Randomly cut springs in a harmonic honeycomb lattice: the zero-point energy

Atoms of mass 1 on an infinite honeycomb lattice move in two dimensions. A spring along the unit vector d costs ½K(d·(x_i − x_j))², with K = 3 to first neighbours (3/2 springs per atom) and K = 1 to second neighbours (3 springs per atom). Independently, with probability 1/2, each spring is removed.
Bound the quantum ground-state energy per atom, e, with ħ = 1.

Bounds and ranges, including those in percent, are rounded outwards (lower ends down, upper ends up). Gaps and other percentages come from the printed bounds.

Let ξ = 1 or 0 be the factor on a spring's stiffness, so that ξ_k = ⟨ξᵏ⟩ = 1/2 for every k ≥ 1. With D the force-constant matrix in mass-weighted coordinates, e = ½ tr √D per atom. This is 2.5863 to 2.5867 if every ξ = 1, and 0 if every ξ = 0. It is jointly concave in the ξ's and, as a trace norm, jointly convex in their square roots. By Jensen's inequality, the uniform crystal with ξ = 1/2 gives e ≤ 1.830, and that with ξ = 1/4 = ⟨√ξ⟩² gives e ≥ 1.293. The latter is also the energy of two pure domains, up to rounding.

At most μ₀ = 2 modes per atom can have ω > 0. The moments μ_k = tr Dᵏ per atom are sums over closed walks on the springs. Staying on one has the weight K(1/m_i + 1/m_j), and stepping to another at the same atom ±K/m times the cosine of their angle. Using one spring j times brings a factor ξ_j:
μ₁ = 15ξ₁ = 15/2
μ₂ = 66ξ₂ + (159/2)ξ₁² = 423/8
μ₃ = 348ξ₃ + 963ξ₁ξ₂ + 216ξ₁³ = 1767/4
μ₄ = 1992ξ₄ + 6456ξ₁ξ₃ + (20187/8)ξ₂² + (23193/4)ξ₁²ξ₂ − 159ξ₁⁴ = 63291/16

Now 2e sums ω over the modes, and μ_k sums ω²ᵏ. By Hölder's inequality, e ≤ ½√(μ₀μ₁) ≤ 1.937 and e ≥ ½√(μ₁³/μ₂) ≥ 1.412. Polynomials that are nonnegative for ω ≥ 0 and have no odd power beyond ω, summed over the modes, do better:
(ω − 1)²(ω − 3)²(ω² + 8ω + 19) = ω⁶ − 23ω⁴ + 235ω² − 384ω + 171 ≥ 0, so 768e ≤ 171μ₀ + 235μ₁ − 23μ₂ + μ₃, or e ≤ 1.732.
ω(ω − 2)²(ω − 3)²(31ω³ + 310ω² + 1111ω + 1500) = 31ω⁸ − 842ω⁶ + 8623ω⁴ − 50004ω² + 54000ω ≥ 0, so 108000e ≥ 50004μ₁ − 8623μ₂ + 842μ₃ − 31μ₄, or e ≥ 1.559.

Such polynomials with n double roots need the moments up to μ_2n, and the best roots are Gauss nodes. The moments are exact, from an expansion in the fluctuations of ξ with the listed number of terms.
n | μ_2n/μ_(2n−1) | terms | e ≥ | e ≤ | gap/upper bound | seconds from n − 1 to n
2 | 8.95 | 2454 | 1.568 | 1.730 | 9.4% | 0.008
3 | 9.53 | 38898 | 1.613 | 1.696 | 4.9% | 0.08
4 | 9.84 | 575696 | 1.631 | 1.682 | 3.0% | 2
In all, 1.631 ≤ e ≤ 1.682.

The random mixture lies 26.1% to 30.1% above two pure domains. At other probabilities, with n = 3:
probability | μ₁ | μ₂ | e ≥ | e ≤ | excess over domains
0.1 | 13.5 | 123.795 | 2.407 | 2.440 | 3.3% to 4.9%
0.25 | 11.25 | 94.21875 | 2.145 | 2.188 | 10.5% to 12.8%
0.75 | 3.75 | 21.46875 | 0.9063 | 0.9328 | 40.1% to 44.3%
0.9 | 1.5 | 7.395 | 0.3839 | 0.3872 | 48.4% to 49.8%